Uncertainty principles compared for a three-term power-law potential in three dimensions

A particle in three dimensions has H = −∇² + V with V = r² + r/4 + 4/r² (ħ²/2m = 1). E₀ is its lowest energy with angular momentum ℓ = 1. Find which inequalities for the kinetic energy T bound E₀, and how well.

Bounds are rounded outwards (lower ones down, upper ones up). Gaps and percentages come from the rounded numbers as printed.

Writing ψ = rYf(r), with Y a spherical harmonic, makes f a radial function in 5 dimensions, with ∇²f = f″ + 4f′/r and weight r⁴.

The radial field r^q has divergence (q + 4)r^(q − 1), so Cauchy–Schwarz gives 4T⟨r^(2q)⟩ ≥ (q + 4)²⟨r^(q − 1)⟩². The power means ⟨r^k⟩^(1/k) grow with k.

Hardy, q = −1. T ≥ (9/4)⟨1/r²⟩, so H ≥ U = r² + r/4 + 25/(4r²), and
  r²(U − 107/20) = r⁴ + r³/4 − 107r²/20 + 25/4 = r(r − 3/2)²(r + 13/4) + (43/20)(r − 585/344)² + 355/11008 ≥ 0
gives E₀ ≥ 107/20 = 5.35.

Coulomb, q = 0. With s = 1/⟨1/r⟩, T ≥ 4/s², while ⟨r²⟩ ≥ s², ⟨r⟩ ≥ s and ⟨1/r²⟩ ≥ 1/s². So ⟨H⟩ ≥ F = s² + s/4 + 8/s², and
  s²(F − 151/25) = s⁴ + s³/4 − 151s²/25 + 8 = (s − 8/5)²(s² + 69s/20 + 37/225) + (512/225)(s − 73/40)² ≥ 0
gives E₀ ≥ 151/25 = 6.04.

Intermediate, q = 1/2. With s = ⟨r⟩, ⟨1/√r⟩² ≥ 1/s and T ≥ 81/(16s²), while ⟨r²⟩ ≥ s², ⟨r⟩ = s and ⟨1/r²⟩ ≥ 1/s². So ⟨H⟩ ≥ F = s² + s/4 + 145/(16s²), and
  s²(F − 77/12) = s⁴ + s³/4 − 77s²/12 + 145/16 = s(s − 7/4)²(s + 15/4) + (175/48)(s − 63/40)² + 19/1024 ≥ 0
gives E₀ ≥ 77/12 > 6.4166.

Heisenberg, q = 1. With s = √⟨r²⟩, T ≥ 25/(4s²). But ⟨r⟩ ≤ s points the wrong way for r/4, so the minimum of s² + s/4 + 41/(4s²), about 6.847, is not shown to be a bound.

Upper bound. The mean energy of any trial state is at least E₀. The state f = r e^(−a²r²/2) has ⟨rⁿ⁺²⟩/⟨rⁿ⟩ = (n + 7)/(2a²) and ⟨r⟩ = 16/(5√π·a), and kinetic energy 19a²/10. So ⟨H⟩ = 19a²/10 + 7/(2a²) + 4/(5√π·a) + 8a²/5, which has a minimum near a = 1.02, and a = 1 gives E₀ ≤ 19/10 + 7/2 + 4/(5√π) + 8/5 = 7 + 4/(5√π) < 7.4514.

So 6.4166 ≤ E₀ ≤ 7.4514, a gap of 33% of the height above the bottom of the well (3.10). Numerically (uncertified) E₀ ≈ 7.44772. On the same scale the lower bounds 5.3500, 6.0400 and 6.4166 miss it by 68%, 45% and 33%, and the upper by 0.12%.